Ground state of a quantum graph with one independent loop and four Dirichlet ends

The wires are AC, BC, BD, DF, AO, FO of length 1; AB, BE, DG, FH, HI, CO, HO of length 2. On each, the Hamiltonian is −d²/dx². At an end marked O, ψ = 0. At the vertices A to I, ψ is continuous and its outgoing slopes add up to zero. Bound the lowest level λ₁.

Bounds are rounded outwards (lower ones down, upper ones up), and the tabulated energies are rounded up. Gaps come from the printed bounds.

The total length is 20, and cutting BE, DG or HI would isolate a part from O, so rearrangement onto an interval with one free end gives λ₁ ≥ π²/1600 ≥ 0.00616.

The torsion function w solves −w″ = 1. Its vertex values, named after the vertices, obey Σ(own − neighbour's)/ℓ = Σℓ/2, summed over a vertex's wires, of lengths ℓ:

5A − B − 2C = 4
−A + 6B − 2C − 2D − E = 6
−2A − 2B + 5C = 4
−2B + 5D − 2F − G = 4
−B + E = 2
−2D + 5F − H = 4
−D + G = 2
−F + 3H − I = 6
−H + I = 2

So (A, B, C, D, E, F, G, H, I) = (521, 889, 648, 894, 1099, 584, 1104, 712, 922)/105.

wire | ℓ | w, with x from the first end | maximum | ∫w | ∫w²
AB | 2 | 521/105 + 289x/105 − x²/2 | 127/15 at B | 296/21 | 101.43
AC | 1 | 521/105 + 359x/210 − x²/2 | 216/35 at C | 113/20 | 32.05
BC | 1 | 127/15 − 377x/210 − x²/2 | 127/15 at B | 7.402 | 55.24
BD | 1 | 127/15 + 23x/42 − x²/2 | 8.617 at x = 23/42 | 8.574 | 73.51
BE | 2 | 127/15 + 2x − x²/2 | 157/15 at E | 98/5 | 192.79
DF | 1 | 298/35 − 103x/42 − x²/2 | 298/35 at D | 7.121 | 51.44
DG | 2 | 298/35 + 2x − x²/2 | 368/35 at G | 19.695 | 194.66
FH | 2 | 584/105 + 169x/105 − x²/2 | 6.857 at x = 169/105 | 13.010 | 84.92
HI | 2 | 712/105 + 2x − x²/2 | 8.781 at I | 568/35 | 132.39
AO | 1 | 521/105 − 937x/210 − x²/2 | 4.962 at A | 2.564 | 8.63
CO | 2 | 216/35 − 73x/35 − x²/2 | 216/35 at C | 6.838 | 29.77
FO | 1 | 584/105 − 1063x/210 − x²/2 | 5.562 at F | 2.864 | 10.78
HO | 2 | 712/105 − 251x/105 − x²/2 | 6.781 at H | 7.448 | 35.44

For a positive function, the least value of −w″/w is a lower bound (Barta), so λ₁ ≥ 1/max w ≥ 0.09510. As a trial state, w gives λ₁ ≤ ∫w/∫w² ≈ 131.09/1003.1, at most 0.1307.

A bound on λ₂ comes from the trace of the Green function. Between vertices it is the inverse R of the conductance matrix, and 105R has the lower triangle

A: 68
B: 42 98
C: 44 56 82
D: 27 63 36 108
E: 42 98 56 63 308
F: 12 28 16 48 28 68
G: 27 63 36 108 63 48 318
H: 6 14 8 24 14 34 24 122
I: 6 14 8 24 14 34 24 122 332

Setting ψ = 0 at all vertices lowers no level, and reduces Σ1/λₙ by T = Σℓ(Rᵤᵤ + Rᵤᵥ + Rᵥᵥ)/3 = (416 + 194 + 236 + 269 + 1008 + 224 + 1068 + 448 + 1152 + 68 + 164 + 68 + 244)/315 = 1853/105. It leaves the lowest levels π²/4 and π²/4. So 1/λ₁ ≤ T + 4/π², or λ₁ ≥ 0.05539, and 1/λ₂ ≤ T + 8/π² − 1/0.1307, or λ₂ ≥ 0.0925. That fails to clear 0.1307.

Grounding one more vertex (ψ = 0 there) gives a lowest level of at most λ₂. The new torsion function peaks at 8.544 for A, 53/7 for B, 8.179 for C, 62/9 for D, 8.373 for E, 139/17 for F, 8.384 for G, 9.689 for H and 10.10 for I. With D grounded it has A = 17/6, B = 7/2, C = 10/3, E = 11/2, F = 16/9, G = 2, H = 44/9, I = 62/9 and peaks at I, so Barta gives λ₂ ≥ 0.145.

The energy of w is 131.09/1003.1 ≈ 0.1307, and its variance is 20/1003.1 − 0.1307² ≈ 0.00286. Temple's bound is 0.1307 − 0.00286/(0.145 − 0.1307), which leaves nothing. Each further step solves −v″ = w and replaces w by v. The table gives its energy and variance, and Temple's bound both with λ₂ ≥ 0.145 and with λ₂ ≥ 0.21, which an exact count of levels proves.

step | upper | variance | lower, with 0.145 | with 0.21 | smaller gap/upper | time so far
1 | 0.1307 | 0.00286 | no bound | 0.0946 | 28% | <1 ms
2 | 0.128331 | 5.46×10⁻⁵ | 0.12505 | 0.12766 | 0.52% | 2 ms
3 | 0.128112 | 9.0×10⁻⁶ | 0.12757 | 0.12800 | 0.087% | 4 ms
4 | 0.128050 | 2.9×10⁻⁶ | 0.127878 | 0.128014 | 0.028% | 6 ms